The number of promoted electrons in cis-diazene from energy bounds alone

cis-Diazene, HNNH, is a chain H–N–N–H with dihedral angle τ (0° is cis), with its middle bond along z, lying in the yz plane when planar. It has N–H = 1.05 Å, N–N = 1.23 Å, ∠HNN = 113° and τ = 0°. Ĥ is the Coulomb Hamiltonian of 10 electrons (6 more are frozen) in 9 orbitals: 2b₂² 3a₁² 4a₁² 1b₁² 3b₂² of Hartree–Fock (RHF) in cc-pVDZ, and the 4 virtual combinations closest to the STO-3G space. Its rounded integrals define a finite-basis problem, not the continuum one. Energies are in mEh, with totals counted from E(RHF) = −109.997 Eh. The Fock levels are 2b₂ −916 (73% on N), 3a₁ −748 (70% on N), 4a₁ −570 (100% on N), 1b₁ −517 (100% on N), 3b₂ −399 (80% on N), 1a₂ 214 (100% on N), 5a₁ 457 (61% on H), 4b₂ 636 (52% on H) and 5b₂ 841 (99% on N). Percentages are uncertified weights of orbitals on sets of like atoms and, below, of vectors in excitations i → a of the RHF determinant (only the largest are listed).

ψ is the lowest of 1402 ¹A₁ states (in C₂v), and A is the number of promoted electrons, the total occupation of the orbitals that RHF leaves empty. Operators are projected on these states. Enclose ⟨A⟩ in ψ from the concavity of the lowest energy of Ĥ + λA, using a sharp floor under the second level and these trial states, found anew at each λ in fixed orbitals: Ritz vectors in the Hartree–Fock determinant's Krylov spaces. Bounds are rounded outwards. Widths are taken from the printed bounds; other table entries, intermediate steps and diagnostics use unrounded values.

As exceptions, the worked example's bounds on ⟨A⟩, its δ, each λ* and ratios quoted in the text come from the printed numbers. The Ritz bound U is rounded up, and Temple's L down.

The RHF value is 0. A's spectrum lies between A₋ = 0 and A₊ = 8. With ψ as a trial state, the lowest ¹A₁ level of Ĥ + λA obeys E₀(λ) ≤ E₀(0) + λ⟨A⟩. So ⟨A⟩ is enclosed by a Ritz bound U ≥ E₀(0) and Temple's L = E − σ²/(β − E) ≤ E₀(±λ), where E and σ are a trial state's mean energy and spread. β is the second level (at λ = 0, 82% 3b₂² → 1a₂²) rounded down, and is proved by an untimed Cholesky factorization after lifting the lowest state. λ is in mEh.

Krylov 6 (6 functions) has U = −114.00. At λ = 100, L = −100.540 − 16.534²/(510 + 100.540) ≈ −100.99, so ⟨A⟩ ≥ (−100.99 + 114.00)/100 ≈ 0.130. At λ = −50, L = −122.421 − 27.736²/(203 + 122.421) ≈ −124.79, so ⟨A⟩ ≤ (−114.00 + 124.79)/50 ≈ 0.216.
λ | E | σ | β | L | ⟨A⟩
−200 | −159.65 | 55.8 | −104 | −215.52 | ≤ 0.508
−100 | −132.41 | 34.2 | 101 | −137.43 | ≤ 0.235
−50 | −122.42 | 27.7 | 203 | −124.79 | ≤ 0.216
−20 | −117.21 | 24.7 | 265 | −118.81 | ≤ 0.241
−10 | −115.58 | 23.8 | 285 | −117.00 | ≤ 0.300
0 | −114.01 | 22.9 | 306 | −115.27 | –
20 | −111.00 | 21.4 | 347 | −112.00 | ≥ 0.100
50 | −106.80 | 19.3 | 408 | −107.53 | ≥ 0.129
100 | −100.54 | 16.5 | 510 | −100.99 | ≥ 0.130
200 | −90.15 | 12.6 | 701 | −90.36 | ≥ 0.118
500 | −69.30 | 6.96 | 1030 | −69.35 | ≥ 0.089

Summed over excited states, the uncertified curvature −E₀″(0) is χ = 2×0.218²/749 (55% 1b₁² → 1a₂²) + 2×0.166²/751 (58% 3b₂ → 5b₂) + 2×0.0955²/1117 (42% 2b₂ → 4b₂) + 2×0.119²/1608 (20% 4a₁² 1b₁ → 1a₂ 5a₁ 4b₂) + … ≈ 0.000502. If the uncertainty δ = U − L(0) = 1.27 and χ stayed constant, ±λ would give a width of 2δ/λ + χλ, which is least, 0.071, at λ* = √(2.54/0.000502) ≈ 71. Of the actual 0.086, rounding aside, about 51% comes from the errors of L, 41% from curvature and the rest from the error of U. Upper bounds E cannot replace L: doing so at λ = ±5 would claim [0.15398, 0.15638], and miss the true 0.15721.

For each trial space, trying round λ in a range set by λ*, the excitation gap and A's spread, and with the width in units of 0.157, the distance from RHF's 0 to the uncertified true 0.157:
trial | dimension | ms each | δ | λ* | best λ tried | lower | upper | width
RHF | 1 | <0.1 | 620 | 1600 | 1000, −50 | A₋ | A₊ | 51
Krylov 2 | 2 | 6 | 81 | 570 | 1000, −100 | 0.0 | 2.0 | 13
Krylov 4 | 4 | 12 | 9.4 | 190 | 200, −100 | 0.10 | 0.45 | 2.2
Krylov 6 | 6 | 17 | 1.3 | 71 | 100, −50 | 0.130 | 0.216 | 0.55
Krylov 8 | 8 | 20 | 0.10 | 20 | ±20 | 0.148 | 0.170 | 0.14
Krylov 12 | 12 | 33 | 0.0054 | 4.6 | ±5 | 0.1549 | 0.1597 | 0.031
Krylov 16 | 16 | 45 | 5.7×10⁻⁵ | 0.48 | ±0.5 | 0.15696 | 0.15745 | 0.0031

From Krylov 6 to Krylov 16, δ shrinks 23000-fold and the width 180-fold. Every other configuration has A ≥ 1, so the RHF determinant has a weight of at least 0.84255 in ψ. The largest changes of occupation from RHF are 3a₁ −0.026, 1b₁ −0.078, 3b₂ −0.025, 1a₂ +0.086 and 5a₁ +0.028 (uncertified).

Varying N–H, with new orbitals but λ kept near its best value above, Krylov 16 gives:
N–H | RHF value | β − U | δ | λ | lower | upper
0.90 Å | 0 | 401 | 8.1×10⁻⁵ | ±0.5 | 0.13298 | 0.13353
1.05 Å | 0 | 420 | 5.7×10⁻⁵ | ±0.5 | 0.15696 | 0.15745
1.20 Å | 0 | 440 | 3.3×10⁻⁵ | ±0.2 | 0.19699 | 0.19746
1.30 Å | 0 | 398 | 0.00012 | ±0.5 | 0.23561 | 0.23654

So ⟨A⟩ rises at each step from 0.90 Å to 1.30 Å.